Inner projections for two particles on a sphere around a magnetic monopole, with softened dipolar repulsion

Two charged particles on a sphere that is pierced evenly by one flux quantum have H = ½(π₁² + π₂²) + V, with V = 5/(1 + r³) along the chord r, for unit radius. The π are kinetic momenta, every Landau level is kept, and there is no Zeeman term. E is the lowest level with total angular momentum 0, whose states are spatially antisymmetric.

Bounds are rounded outwards (lower ones down, upper ones up). Gaps come from the printed numbers.

Write the state as f(r) times the free state in the lowest Landau level. On f, H = 1/2 + K + V, and means ⟨…⟩ have the weight r³ on [0, 2]. Here Krᵏ = ¼k(k + 4) rᵏ − k(k + 2) rᵏ⁻², so Kr² = −8 + 3r² and Kr³ = −15r + (21/4)r³. Its levels are 0, 3, 8, … ⟨Krᵏ⟩ = 0 and ⟨r⟩ = 8/5 give ⟨r²⟩ = 8/3, ⟨r³⟩ = 32/7, ⟨r⁴⟩ = 8, ⟨r⁵⟩ = 128/9, ⟨r⁶⟩ = 128/5, ⟨r⁷⟩ = 512/11, ⟨r⁸⟩ = 256/3 and ⟨r⁹⟩ = 2048/13.

Schwarz's inequality gives V ≥ |g⟩⟨g|/⟨g²/V⟩ for any g. Choosing g = (K − ε)f makes this weaker repulsion solvable: it lifts as many of K's levels above ε as the quadratic form G = ⟨fg⟩ + ⟨g²/V⟩ has negative directions. Try f = 1, with Kf = 0 and 1/V = (1 + r³)/5:
⟨(1 + r³)f²⟩ = ⟨1 + r³⟩ = 1 + 32/7 = 39/7.
So G = (39/35)ε² − ε, negative from 0 to 0.897. Hence E − 1/2 ≥ 0.897.

At ε = 1.022, one level must be lifted:
f = 1 + 0.69r² − 0.12r³
g = −6.542 + 1.8r + 1.36482r² − 0.50736r³
⟨fg⟩ ≈ ⟨−6.542 + 1.8r − 3.14916r² + 1.51968r³ + 0.7257258r⁴ − 0.5138568r⁵ + 0.0608832r⁶⟩ ≈ −5.0564
⟨g²/V⟩ ≈ ⟨8.559553 − 4.71024r − 2.923461r² + 10.86988r³ − 4.702992r⁴ − 3.200443r⁵ + 2.361813r⁶ + 0.007247526r⁷ − 0.276982r⁸ + 0.05148283r⁹⟩ ≈ 5.0513.
G ≈ −0.0051 < 0, so E − 1/2 ≥ 1.022. Bazley's projection on 1, 2, 4, 8 and 16 of K's eigenfunctions gives 0.897, 1.0163, 1.023048, 1.02307026 and 1.023070559.

Building f from the first n of 1, r², r³, …, with Rayleigh–Ritz in the same, encloses E − 1/2. Gaps are relative to V's shift of this level, about 1.02.
n | lower | upper | gap | time
2 | 1.0163 | 1.0246 | 0.81% | 10 ms
3 | 1.022992 | 1.023081 | 0.0087% | 10 ms
4 | 1.022993 | 1.023078 | 0.0083% | 20 ms
6 | 1.0230695 | 1.0230707 | 0.00012% | 30 ms
8 | 1.023070544 | 1.023070560 | 1.6×10⁻⁶% | 40 ms
So, with Bazley's lower bound, 1.523070559 ≤ E ≤ 1.523070560.